The best order of 5 unequal inverse-square repellers in a linear harmonic trap

5 classical particles move on the x axis: 4 of kind A (charge q = 1, trap energy 0.5x² + 0.1x) and 1 of kind B (charge q = 3, trap energy 1.5x² − 0.3x). A pair at distance r adds qq′/r². Find the order in the ground state, and enclose its energy E₀.

Bounds, including the cost of other orders, are rounded outwards (lower ones down, upper ones up), and the closest rival's energy down and its slack up. Percentages come from the printed bounds.

In a fixed order each pair energy is convex in x′ − x, so it lies above its tangent at trial positions, a constant force 2qq′/r³. The particles then decouple. With G the net force on one from the others and the linear term, minimizing kx²/2 − Gx, where k = q, gives E ≥ E_trial − Σ (kx − G)²/(2k) for that whole order. Take AAABA at −2.46, −1.44, −0.52, 0.72, 2.15. For each later particle, a row gives the distance, the pair energy and the force on that particle.
A₁ | 1.02, 0.96117, 1.8846 | 1.94, 0.2657, 0.2739 | 3.18, 0.29667, 0.1866 | 4.61, 0.04705, 0.0204
A₂ | 0.92, 1.18147, 2.5684 | 2.16, 0.643, 0.5954 | 3.59, 0.07759, 0.0432
A₃ | 1.24, 1.95109, 3.1469 | 2.67, 0.14027, 0.1051
B₄ | 1.43, 1.46706, 2.0518
particle | G | kx | slack
A₁ | −2.4655 | −2.46 | 1.5×10⁻⁵
A₂ | −1.4224 | −1.44 | 0.00015
A₃ | −0.5097 | −0.52 | 5.3×10⁻⁵
B₄ | 2.1771 | 2.16 | 4.9×10⁻⁵
A₅ | 2.1205 | 2.15 | 0.00044
The rows' pair energies sum to 1.57059 + 1.90206 + 2.09136 + 1.46706, and the trap adds 6.84365. The minimum for AAABA is therefore in [13.8740, 13.8748].

trial for AAABA | lower | upper | gap/E₀
equal spacing 1.2 from −2.7, matched to the equilibrium | 9.5 | 14.6 | 37%
equilibrium rounded to 0.1 | 13.55 | 13.91 | 2.6%
equilibrium rounded to 0.01 | 13.87403 | 13.87475 | 0.0052%
equilibrium rounded to 0.001 | 13.874563 | 13.874632 | 0.00050%

The closest rival, AABAA, taken at −2.35, −1.3, 0, 1.26, 2.29, has the unbalanced forces −0.003, 0.034, −0.006, −0.029, 0.003, so it can't go below its energy less its slack, 13.995 − 0.002 = 13.993. Certifying all 5 orders at their equilibria, in interval arithmetic, took 0.02 s.
rank | order | spacings | E, at least
1 | AAABA | 1.02, 0.92, 1.24, 1.42 | 13.874628
2 | AABAA | 1.05, 1.30, 1.26, 1.03 | 13.995
3 | AAAAB | 1.01, 0.89, 0.87, 1.24 | 14.418
4 | ABAAA | 1.46, 1.20, 0.90, 1.01 | 14.738
5 | BAAAA | 1.19, 0.85, 0.88, 0.99 | 16.16
The first equilibrium's energy is at most 13.874629. So 13.874628 ≤ E₀ ≤ 13.874629, and the ground state is AAABA. Any other order costs at least 0.12 more, about 0.86% of E₀.